Deep tunnelling of CD₃ in acetic formic anhydride

The CD₃ group of acetic formic anhydride (SMILES CC(=O)OC=O), with the dihedrals O–C–O–C near 20° and O–C–O–C near 25°, turns about its C–C bond. In cm⁻¹, on 2π-periodic functions,

H = −2.84 d²/dφ² + V, V = 293(1 − cos 3φ)/2 − 58(1 − cos 6φ)/2.

V was fitted to MP2/def2-TZVP energies along a relaxed scan, and F = 2.84 comes from the reduced moment of inertia; the rounded numbers define H.

The ground state, of energy E₀, has period 2π/3. The lowest level whose state gains a phase exp(2πi/3) over that angle lies higher by δ. Bound δ without subtracting two energies. All claims are about this model, not about experiment.

Bounds on E₀, δ and the integrals M and R are rounded outwards (lower ones down, upper ones up), but the tabulated q± and ψ± to the nearest. Ratios, percentages and bounds on δ come from the printed numbers.

Put θ = 3φ, let ψ be the ground state, and write M = ∫ψ² dθ and R = ∫ψ⁻² dθ over one period. Write the other state as fψ, with f(θ + 2π) = exp(2πi/3)f(θ). Then δ = min 25.56∫ψ²|f′|²/∫ψ²|f|². Over any period f changes by √3|f|, so by Cauchy–Schwarz 3|f|² ≤ R∫ψ²|f′|², and δ ≥ 76.68/(MR). Since 4·58 < 293, V rises all the way from θ = 0 to π, and ψ falls. Now try f = 1 + (exp(2πi/3) − 1)t, with t(θ) = R⁻¹∫₀^θ ψ⁻². It has |f|² = 1 − 3t(1 − t), and ψ²t ≤ θ/R up to π, so ∫ψ²|f|² ≥ M − 3π²/R and δ ≤ 76.68/(MR − 3π²).

A rough E₀ is enough. With c = cos θ, exp(0.9c) has local energy 67.7964 − 123.496c + 78.7036c² ≥ 19.3, which is Barta's lower bound. The state cos^4(θ/2) has ⟨c⟩ = 4/5 and energy 25.56·4²/28 + 293/10 − 58·9/(5·6) ≈ 14.61 + 29.30 − 17.40. So 19.3 ≤ E₀ ≤ 26.6.

Start at the barrier top with ψ = 1, ψ′ = 0, and follow ψ″ = qψ, q = (V − E₀)/25.56, into the well. By Sturm's comparison a larger q makes ψ larger. On 6 steps of 30°, use q₊ = (max V − 19.3)/25.56 or q₋ = (min V − 26.6)/25.56, with values of ψ± at each step's end:

θ | V | q₋ | q₊ | ψ₋ | ψ₊
180° to 150° | 293.0 to 258.9 | 9.087 | 10.71 | 2.53 | 2.86
150° to 120° | 258.9 to 176.3 | 5.855 | 9.373 | 9.56 | 14.2
120° to 90° | 176.3 to 88.5 | 2.422 | 6.140 | 26.6 | 57.8
90° to 60° | 88.5 to 29.8 | 0.1232 | 2.707 | 50.8 | 167
60° to 30° | 29.8 to 5.1 | −0.8401 | 0.4088 | 69.0 | 334
30° to 0° | 5.1 to 0.0 | −1.041 | −0.5545 | held | 486

The first entries are cosh(3.015π/6) and cosh(3.272π/6). ψ₋ is held constant from the step on which it would turn down, since the true ψ keeps rising. Integrating exactly, M ≤ 2∫ψ₊² ≤ 264000 and R ≤ 2∫ψ₋⁻² ≤ 0.672, which already proves δ ≥ 0.000432 cm⁻¹. The table refines the steps, and its starred rows use 26.425 ≤ E₀ ≤ 26.426, from 9 plane waves and a Schur complement.

steps | M | R | δ | upper/lower | time
6 | [10900, 264000] | [0.612, 0.672] | [0.000432, 0.0116] | 27 | 2 ms
20 | [32000, 107000] | [0.615, 0.634] | [0.00113, 0.00391] | 3.5 | 2 ms
100 | [45100, 76900] | [0.617, 0.629] | [0.00158, 0.00276] | 1.75 | 8 ms
500 | [48200, 72000] | [0.6184, 0.6277] | [0.00169, 0.00258] | 1.53 | 30 ms
2500 | [48900, 71100] | [0.6185, 0.6276] | [0.00171, 0.00254] | 1.49 | 200 ms
2500* | [49360, 49700] | [0.627233, 0.627301] | [0.002459, 0.002480] | 1.0085 | 200 ms
20000* | [49507, 49552] | [0.6272621, 0.6272716] | [0.0024669, 0.0024717] | 1.0019 | 1.3 s

At 2500 steps the rough E₀ accounts for 98% of ln(upper/lower). In the end E₀ is known to 0.001 cm⁻¹ and δ to 4.8×10⁻⁶, or 0.19% of itself; subtraction would need both levels to 8 digits (uncertified, it gives 0.0024685). Half a tunnelling period of the CD₃ group in acetic formic anhydride is about 6.8×10⁻⁹ s. Mathieu's deep-well formula 153.36·√(2/π)·s^(3/4)·exp(−4√s), with s = 293/25.56 ≈ 11.4632 and the term −58(1 − cos 6φ)/2 ignored, gives 0.00100, or 0.405 times the lower bound.

Gaps and ratios use the printed bounds unless stated. Intermediate decimals and uncertified values are each rounded from full precision. The final bounds are the row with 20000 steps, and the worked staircase is the first row.